A massless particle in a sum of two powers in one dimension: local-energy bounds for a nonlocal operator

In the continuum in one dimension (ħ = c = 1), H = |p| + V(r), where |p| = √(−∇²), r = |x| and V = r^(5/2) + r. Bound the lowest level E for even parity and odd parity. Gaps are relative to the kinetic energy.

Bounds are rounded outwards (lower ones down, upper ones up). Gaps come from the printed numbers.

Dividing out x turns the odd sector into the radial problem in D = 3 dimensions, and the even one has D = 1. The kernel of |p| is negative off the diagonal, so Barta's inequality survives: E ≥ inf L, with L = V + (|p|ψ)/ψ, for any positive ψ. Take ψ = z^h Q(z), with z = a²/(a² + r²), h = (D + 1)/2 and a polynomial Q. Since z^h is the Poisson kernel, |p| acts on it by a derivative in a, and further derivatives give |p|z^(h+j) = z^h Tⱼ(z)/a, with T₀ = 2hz − 1 and Tⱼ₊₁ = Tⱼ + [Tⱼ/2 − (1 − z)(hTⱼ + zTⱼ′)]/(h + j). For each number of terms, a is chosen anew and linear programs choose Q, which is rounded to integers, and interval arithmetic proves each infimum. The tables show L at a few radii, the Ritz upper bound from the same functions, and the gap between the two bounds.

For even parity, D = 1, and the recursion starts with T₀ = −1 + 2z, T₁ = −1/2 − 2z + 4z², T₂ = −3/8 − 3z/4 − 3z² + 6z³ and T₃ = −5/16 − z/2 − z² − 4z³ + 8z⁴.
- a = 0.8 and Q = 1 give L = V + (−5 + 10z)/4 ≥ 1.22, tightest at r ≈ 0.54. This ψ has ⟨|p|⟩ = 5/8 and ⟨V⟩ ≈ 1.72361.
- a = 1 and Q = 1 + z give L = V + (−3 + 8z²)/(2Q) ≥ 1.25, tightest at r ≈ 0 and 0.57.
- a = 1.5 and Q = 1 − 7z + 26z² give L = V + (−29 − 14z − 424z² + 624z³)/(6Q) ≥ 1.308, tightest at r = 0.
- a = 0.8 and Q = 1 + 8529z − 9785z² + 3805z³ give L = V + (−142815 − 929580z + 4773280z² − 5914400z³ + 2435200z⁴)/(64Q) ≥ 1.358, tightest at r ≈ 0 and 0.71.
- a = 0.6 and Q = 1 + 21139z − 57683z² + 74811z³ − 48946z⁴ + 12988z⁵ give L ≥ 1.376, tightest at r ≈ 0, 0.21, 0.44 and 0.84.
terms | L(0.06) | L(0.2) | L(0.4) | L(0.8) | L(2) | lower | upper | gap | lower bound's time
1 | 1.297 | 1.321 | 1.251 | 1.372 | 6.752 | 1.22 | 2.3487 | 134% | 9 ms
2 | 1.299 | 1.339 | 1.292 | 1.364 | 6.540 | 1.25 | 1.4160 | 20% | 0.2 s
3 | 1.360 | 1.430 | 1.437 | 1.337 | 2.261 | 1.308 | 1.4023 | 11% | 0.2 s
4 | 1.400 | 1.393 | 1.358 | 1.363 | 4.616 | 1.358 | 1.4067 | 5.8% | 0.2 s
6 | 1.404 | 1.377 | 1.377 | 1.377 | 4.312 | 1.376 | 1.4040 | 3.3% | 0.3 s
With up to eight terms Ritz reaches 1.4019, which leaves a gap of 3.1% of the kinetic energy, itself about 0.844.

For odd parity, D = 3, and the recursion starts with T₀ = −1 + 4z, T₁ = −1/4 − 2z + 6z², T₂ = −1/8 − z/2 − 3z² + 8z³ and T₃ = −5/64 − z/4 − 3z²/4 − 4z³ + 10z⁴.
- a = 1 and Q = 1 give L = V + (−1 + 4z) ≥ 2.79, tightest at r ≈ 0.71. This ψ has ⟨|p|⟩ = 3/2 and ⟨V⟩ ≈ 2.0863.
- a = 1.2 and Q = 1 + 10z give L = V + (−35 − 160z + 600z²)/(12Q) ≥ 2.86, tightest at r ≈ 0.79.
- a = 1.5 and Q = 1 − 14z + 139z² give L = V + (−119 − 300z − 4008z² + 8896z³)/(12Q) ≥ 2.955, tightest at r ≈ 0 and 0.80.
- a = 1.5 and Q = 1 − 8z + 21z² − 5z³ give L = V + (−79 + 688z − 6864z² + 12032z³ − 3200z⁴)/(96Q) ≥ 2.977, tightest at r ≈ 0 and 0.92.
- a = 1.2 and Q = 32 − 372z + 1553z² − 1817z³ + 784z⁴ − 63z⁵ give L ≥ 3.041, tightest at r ≈ 0.56 and 1.1.
terms | L(0.12) | L(0.4) | L(0.8) | L(1.5) | L(4) | lower | upper | gap | lower bound's time
1 | 3.07 | 2.95 | 2.81 | 4.49 | 35.24 | 2.79 | 3.587 | 42% | 6 ms
2 | 3.14 | 3.06 | 2.86 | 4.15 | 33.99 | 2.86 | 3.076 | 11% | 90 ms
3 | 3.043 | 3.058 | 2.960 | 3.795 | 23.97 | 2.955 | 3.058 | 5.4% | 0.1 s
4 | 3.072 | 3.104 | 2.990 | 3.313 | 33.53 | 2.977 | 3.0575 | 4.2% | 0.2 s
6 | 3.111 | 3.057 | 3.048 | 3.095 | 34.05 | 3.041 | 3.0553 | 0.75% | 0.4 s
With up to eight terms Ritz reaches 3.0551, which leaves a gap of 0.74% of the kinetic energy, itself about 1.90.

The step from even parity to odd parity is between 1.639 and 1.680.